Quantum Max Cut on a graph with 14 vertices and 25 edges

On 14 qubits, hᵢⱼ = (1 − SWAPᵢⱼ)/2 projects on a singlet. Bound the top eigenvalue λ of Σ hᵢⱼ over the 25 edges 1–2, 1–4, 1–8, 2–3, 2–11, 3–4, 3–11, 3–13, 4–5, 5–6, 5–10, 5–13, 6–7, 6–14, 7–8, 7–12, 8–9, 8–11, 9–10, 9–13, 10–11, 11–12, 12–13, 12–14, 13–14.

Bounds are rounded outwards (lower ones down, upper ones up). Percentages come from the printed bounds, and the share of λ that the matching achieves is rounded down.

Any state's score bounds λ from below. A maximum cut, {1,3,5,7,9,11,14} | {2,4,6,8,10,12,13}, misses 3–11, 12–13, and scores 23/2 as a product state. Singlets on the matching 1–4, 2–11, 3–13, 5–10, 6–14, 7–12, 8–9 leave 1/4 on the other edges, and score 7 + 18/4 = 11.5.

From above, a star of d edges has Σh ≤ (d+1)/2, so the positive parts of 2⟨h⟩ − 1 form a fractional matching. Its dual, yᵢ + yⱼ ≥ 1 with y = 1/2 on every vertex, gives λ ≤ (25 + 7)/2 = 16.

Squares of Hermitian operators are nonnegative, and expand by h² = h and {hᵢⱼ, hᵢₖ} = (hᵢⱼ + hᵢₖ − hⱼₖ)/2. Images are under (1 6)(2 14)(3 12)(4 7)(5 8)(9 10)(11 13).
  (7 − 4h₁,₂ − 3(h₁,₄ + h₁,₈))² = 49 − 28h₁,₂ − 22.5(h₁,₄ + h₁,₈) − 6(h₂,₄ + h₂,₈) − 4.5h₄,₈, weight 20, 2 images
  (7 − 4(h₁,₂ + h₂,₃) − 3h₂,₁₁)² = 49 − 26(h₁,₂ + h₂,₃) − 21h₂,₁₁ − 8h₁,₃ − 6(h₁,₁₁ + h₃,₁₁), weight 13, 2 images
  (6 − 2(h₂,₃ + h₃,₁₁) − 3(h₃,₄ + h₃,₁₃))² = 36 − 12(h₂,₃ + h₃,₁₁) − 16.5(h₃,₄ + h₃,₁₃) − 3(h₂,₄ + h₂,₁₃ + h₄,₁₁ + h₁₁,₁₃) − 2h₂,₁₁ − 4.5h₄,₁₃, weight 27, 2 images
  (2 − (h₁,₄ + h₃,₄ + h₄,₅))² = 4 − 2(h₁,₄ + h₃,₄ + h₄,₅) − 0.5(h₁,₃ + h₁,₅ + h₃,₅), weight 225, 2 images
  (5 − 2(h₁,₈ + h₇,₈ + h₈,₉ + h₈,₁₁))² = 25 − 10(h₁,₈ + h₇,₈ + h₈,₉ + h₈,₁₁) − 2(h₁,₇ + h₁,₉ + h₁,₁₁ + h₇,₉ + h₇,₁₁ + h₉,₁₁), weight 45, 2 images
  (2 − (h₅,₁₀ + h₉,₁₀ + h₁₀,₁₁))² = 4 − 2(h₅,₁₀ + h₉,₁₀ + h₁₀,₁₁) − 0.5(h₅,₉ + h₅,₁₁ + h₉,₁₁), weight 225, 2 images
  (3 − (h₂,₁₁ + h₃,₁₁ + h₈,₁₁ + h₁₀,₁₁ + h₁₁,₁₂))² = 9 − 3(h₂,₁₁ + h₃,₁₁ + h₈,₁₁ + h₁₀,₁₁ + h₁₁,₁₂) − 0.5(h₂,₃ + h₂,₈ + h₂,₁₀ + h₂,₁₂ + h₃,₈ + h₃,₁₀ + h₃,₁₂ + h₈,₁₀ + h₈,₁₂ + h₁₀,₁₂), weight 72, 2 images
  (7 − 2h₂,₁₁ − h₃,₁₁ − 3(h₈,₁₁ + h₁₀,₁₁ + h₁₁,₁₂))² = 49 − 14h₂,₁₁ − 7.5h₃,₁₁ − 19.5(h₈,₁₁ + h₁₀,₁₁ + h₁₁,₁₂) − h₂,₃ − 3(h₂,₈ + h₂,₁₀ + h₂,₁₂) − 1.5(h₃,₈ + h₃,₁₀ + h₃,₁₂) − 4.5(h₈,₁₀ + h₈,₁₂ + h₁₀,₁₂), weight 12, 2 images
  (3 − 2(h₂,₃ + h₂,₁₁ + h₃,₁₁))² = 9 − 6(h₂,₃ + h₂,₁₁ + h₃,₁₁), weight 32, 2 images
The weighted sum is ≥ 0, with constant 2×20×49 + 2×13×49 + 2×27×36 + 2×225×4 + 2×45×25 + 2×225×4 + 2×72×9 + 2×12×49 + 2×32×9 = 14076. Dropping non-edges, each coefficient of −h should reach 900:
  1–2, 6–14: 20×28 + 13×26 = 898, short by 2 each
  1–4, 6–7: 20×22.5 + 225×2 = 900
  1–8, 5–6: 20×22.5 + 45×10 = 900
  2–3, 12–14: 13×26 + 27×12 + 72×0.5 + 12×1 + 32×6 = 902
  2–11, 13–14: 13×21 + 27×2 + 72×3 + 12×14 + 32×6 = 903
  3–4, 7–12: 27×16.5 + 225×2 = 895.5, short by 4.5 each
  3–11, 12–13: 13×6 + 27×12 + 72×3 + 12×7.5 + 32×6 = 900
  3–13, 11–12: 27×16.5 + 72×3 + 12×19.5 = 895.5, short by 4.5 each
  4–5, 7–8: 225×2 + 45×10 = 900
  5–10, 8–9: 45×10 + 225×2 = 900
  5–13, 8–11: 45×10 + 72×3 + 12×19.5 = 900
  9–10: 2×225×2 = 900
  9–13, 10–11: 225×2 + 72×3 + 12×19.5 = 900
Since h ≤ 1, λ ≤ (14076 + 22)/900 < 15.6645.

Diagonalization certifies 14.5197 ≤ λ ≤ 14.5198. Measured from the lower end, the stars are 10% off and these squares 7.9%. At level k of a hierarchy, a semidefinite program finds the best sum of squares of degree-k polynomials in Paulis or swaps:
  Pauli level 1 (49 moments): λ ≤ 22.0014, 52% off
  swap level 1 (1582 moments, 1 s): λ ≤ 14.7691, 1.7% off
  Pauli level 2 (1582 moments, 2 s): λ ≤ 14.6390, 0.82% off

Uncertified ⟨h⟩ at swap level 1 (in brackets, the top eigenstate), for one edge of each symmetry class: 0.73 (0.72) on 1–2, 0.63 (0.62) on 1–4, 0.57 (0.56) on 1–8, 0.61 (0.62) on 2–3, 0.53 (0.53) on 2–11, 0.69 (0.71) on 3–4, 0.24 (0.16) on 3–11, 0.62 (0.61) on 3–13, 0.61 (0.58) on 4–5, 0.61 (0.59) on 5–10, 0.60 (0.64) on 5–13, 0.70 (0.71) on 9–10, 0.60 (0.59) on 9–13.

By the printed squares alone, the matching achieves 11.5/15.6645 ≥ 73.4% of λ.